A ground-state bootstrap for a spin-½ chain with YXY, XZ and ZX terms

Each site n ∈ ℤ has a spin ½, with Pauli matrices Xₙ, Yₙ, Zₙ, and

H = Σₙ [YₙXₙ₊₁Yₙ₊₂ + 0.25 (XₙZₙ₊₁ + ZₙXₙ₊₁)].

Without a trial state, bound ⟨ZₙXₙ₊₁⟩ and the energy per site, e, in every translation-invariant ground state.

Bounds are rounded outwards (lower ones down, upper ones up). Widths and percentages come from the printed bounds.

A ground state is stationary and no local operator A can lower its energy, so ⟨[H, A]⟩ = 0 and ⟨A†[H, A]⟩ ≥ 0. Here

[H, Xₙ] = 2i(0.25Xₙ₋₁Yₙ + 0.25YₙXₙ₊₁ − Yₙ₋₂Xₙ₋₁Zₙ − ZₙXₙ₊₁Yₙ₊₂),
[H, Yₙ] = 2i(−0.25Xₙ₋₁Xₙ + 0.25Zₙ₋₁Zₙ − 0.25XₙXₙ₊₁ + 0.25ZₙZₙ₊₁ + Yₙ₋₁ZₙYₙ₊₁),
[H, Zₙ] = 2i(−0.25Zₙ₋₁Yₙ − 0.25YₙZₙ₊₁ + Yₙ₋₂Xₙ₋₁Xₙ − Yₙ₋₁YₙYₙ₊₁ + XₙXₙ₊₁Yₙ₊₂).

A semidefinite program over locally translation-invariant density matrices on four spins gives only ⟨ZₙXₙ₊₁⟩ ≤ 0.708. Each line adds one equation, or the real part of one inequality, rescaled and with its strings translated to the origin. It was picked for its gain and brevity, from up to 12 violated ones tried at that step. Its value at the previous optimum and the program's new bound follow.
- A = X₁ − 3iY₁X₂: ⟨5X₁Z₂ + 14Z₁X₂ + 3X₁X₃ + 22Y₁X₂Y₃⟩ ≤ −3 (was 9.90), and now ⟨ZₙXₙ₊₁⟩ ≤ 0.633.
- A = Z₁Y₂: ⟨Z₁ − 4Y₁Y₂ − Z₁X₂X₃ − Z₁Y₂Y₃ + Z₁Z₂Z₃ + 4Y₁X₂X₃Y₄⟩ = 0 (was 1.39), and now ⟨ZₙXₙ₊₁⟩ ≤ 0.621.
- A = Y₁Z₂: ⟨Z₁ − 4Y₁Y₂ − X₁X₂Z₃ − Y₁Y₂Z₃ + Z₁Z₂Z₃ + 4Y₁X₂X₃Y₄⟩ = 0 (was −0.66), and now ⟨ZₙXₙ₊₁⟩ ≤ 0.605.
- A = Y₁: ⟨X₁X₂ − Z₁Z₂ − 2Y₁Z₂Y₃⟩ = 0 (was −0.35), and now ⟨ZₙXₙ₊₁⟩ ≤ 0.599.

Starting afresh from e ≤ 1.049:
- A = Y₂ + 2iX₁X₂: ⟨5X₁Z₂ + 2Y₁Y₂ + 5Z₁X₂ + 2X₁X₃ + 34Y₁X₂Y₃ − 8Z₁Y₂Y₃⟩ ≤ −2 (was 36.91), and now e ≤ 0.155.
- A = Y₁ − Y₂ + iX₁X₂: ⟨X₁Z₂ + Z₁X₂ + 6Y₁X₂Y₃ − 2Y₁Y₂Z₃ + 2Z₁Y₂Y₃⟩ ≤ 0 (was 2.65), and now e ≤ 0.116.
- A = Y₁ + 2Y₂ − 2iZ₁Z₂: ⟨11X₁Z₂ + 6Y₁Y₂ + 11Z₁X₂ + 6Z₁Z₃ + 26Y₁X₂Y₃⟩ ≤ −6 (was 11.67), and now e ≤ 0.028.
The short conditions tried left ⟨ZₙXₙ₊₁⟩ ≥ −0.708 almost or wholly unchanged.

The state may be averaged over complex conjugation and over the Pauli strings that commute with H, which settles many equations. With the remaining ones that fit the window (for single strings A within it), and the inequalities of all A on k adjacent spins, the bounds are as follows. Widths are those of e, relative to the estimate |e| ≈ 1.02108 from the trial state below.

spins | k | equations | ⟨ZₙXₙ₊₁⟩ | e | width / |e| | time
3 | 1 | 1 | −0.708 to 0.708 | −1.109 to 0.001 | 109% | 0.05 s
4 | 2 | 6 | −0.703 to 0.584 | −1.049 to −0.152 | 88% | 0.1 s
5 | 3 | 28 | −0.217 to −0.032 | −1.042 to −0.941 | 9.9% | 1 s
6 | 3 | 120 | −0.168 to −0.055 | −1.023 to −0.960 | 6.2% | 22 s

A matrix-product state of bond dimension 32 has ⟨ZₙXₙ₊₁⟩ = −0.0854 and proves e ≤ −1.02108. On five spins:

conditions | ⟨ZₙXₙ₊₁⟩
equations only | −0.645 to 0.645
equations, k = 1 | −0.645 to 0.596
equations, k = 2 | −0.640 to 0.473
equations, k = 3 | −0.217 to −0.032
e ≤ −1.02108 only | −0.288 to −0.042
equations, k = 3, e ≤ −1.02108 | −0.187 to −0.075

The interval from commutators, of width 0.185, is 1.3 times narrower than the one from the trial energy, of width 0.246. On five spins positivity alone gives e ≥ −1.042, and commutators add nothing to these digits. Without a trial state, the best bounds are −0.168 ≤ ⟨ZₙXₙ₊₁⟩ ≤ −0.055 and −1.023 ≤ e ≤ −0.960. They come from the first table's row for six spins. The programs' certificates are not printed.